Diffusion coefficient of a lattice gas whose particles have two internal states

Each site of an infinite chain is empty (0) or holds one particle, in state X or Y. Strings of adjacent sites change at these rates, which add where two rules make the same change:
X0 ⇌ 0X: 2 both ways
X ⇌ Y: 1/2 forward, 1/4 back
XY ⇌ YY: 1 forward, 1/2 back
YX ⇌ YY: 1 forward, 1/2 back
In equilibrium the sites are independent, and 0, X, Y have probabilities 1/2, 1/6, 1/3. Particles are conserved, so there is no gap: if nothing else is conserved, hydrodynamics predicts that a wave of small wave number k relaxes at the rate Dk². Bound the Green–Kubo coefficient D.

Bounds are rounded outwards (lower ones down, upper ones up). Percentages come from the printed bounds, and the one after “at least” is rounded down.

The density is 1/2, and the particle number's variance per site is χ = 1/4. By the Varadhan–Spohn formula, Dχ is the infimum of ΣPc(d + δG)². The sum is over the forward moves, of probability P, rate c and particle displacement d, and δG is the change in any weighted count G of local patterns. G = 0 gives Dχ ≤ (1/12)(2) = 1/6, so D ≤ 2/3.

Upper bounds. Let N count a pattern, with * for any site. Scaling one count optimally removes b²/A, where b = ΣPc·d·δG and A = ΣPc·δG². For G = N(XY) − N(YX), the flux Pc splits by (d, δG), apart from (0, 0), as (0, −1): 7/144, (0, 1): 7/144, (1, 0): 2/27, (1, 1): 2/27, (1, 2): 1/54. The distinct gains from a pattern of up to 3 sites that contains no 0, alone or less its mirror image:
G | b | A | D ≤
N(XY) | 1/18 | 11/72 | 0.5859
N(XXY) | 1/108 | 29/972 | 0.6552
N(XYY) | 1/54 | 67/972 | 0.6468
N(XY) − N(YX) | 1/9 | 53/216 | 0.4655
N(XXY) − N(YXX) | 1/54 | 323/7776 | 0.6337
N(XYY) − N(YYX) | 1/27 | 233/1944 | 0.6209
Together, N(XY) − N(YX), N(X*Y) − N(Y*X) and N(XYY) − N(YYX) have A = [[477,−144,177], [−144,477,99], [177,99,233]]/1944 and b = (1/9, 0, 1/27). The weights −A⁻¹b = (−0.629, −0.247, 0.273) remove b·A⁻¹b, and give D ≤ 0.4278.

Lower bounds. Take other reversible rates a, of either sign, on the same moves, such that forward minus backward rates in a window equal h(window less its last site) − h(window less its first). Then ΣPa·δG = 0 for every G, and Cauchy–Schwarz gives Dχ ≥ (ΣPad)²/Σ(Pa²/c).
With each rule padded to 2 sites (an odd extra site goes on the right), take a = 1 for X0→0X (c = 2), 1 for XY→YY (c = 3/2), −1 for YX→YY (c = 1), and otherwise 0. Here c counts only the rules as padded. Then h = [X], where brackets test a pattern. So Dχ ≥ (1/12)²/(29/216), and D ≥ 6/29.
With each rule padded to 3 sites (an odd extra site goes on the right), take a = 14 for X00→0X0 (c = 2), 14 for X0X→0XX (c = 2), 14 for X0Y→0XY (c = 2), 6 for 0XX→0YX (c = 1/2), 6 for 0XY→0YY (c = 1/2), −6 for XX0→XY0 (c = 1/2), −11 for YX0→YY0 (c = 3/2), −5 for YXX→YYX (c = 3/2), −5 for YXY→YYY (c = 3/2), 5 for XY0→YY0 (c = 1), 5 for XYX→YYX (c = 1), 5 for XYY→YYY (c = 1), and otherwise 0. Here c counts only the rules as padded. Then h = 14[X*] − 6[XX] − 6[XY] + 3[YX] + 3[YY]. So Dχ ≥ (7/6)²/(439/27), and D ≥ 147/439.

Optimizing over all patterns, or all such rates, within a window:
sites | independent choices of a | D ≥ | D ≤ | seconds
2 | 1 | 0.2068 | 0.4655 | <0.01
3 | 3 | 0.3349 | 0.4275 | 0.01
4 | 10 | 0.3712 | 0.4193 | 0.06
5 | 28 | 0.4017 | 0.4175 | 0.4
6 | 87 | 0.4068 | – | 0.9

So 0.4068 ≤ D ≤ 0.4175, a width of 2.6% of the upper bound. The uncorrelated estimate G = 0 is too high by at least 59%. With the same rates at other densities (a on 5 sites, G on 4):
density | bound from G = 0 | D ≥ | D ≤
1/10 | 0.6667 | 0.5959 | 0.6054
1/4 | 0.6667 | 0.5099 | 0.5260
3/4 | 0.6667 | 0.3204 | 0.3350
9/10 | 0.6667 | 0.2798 | 0.2921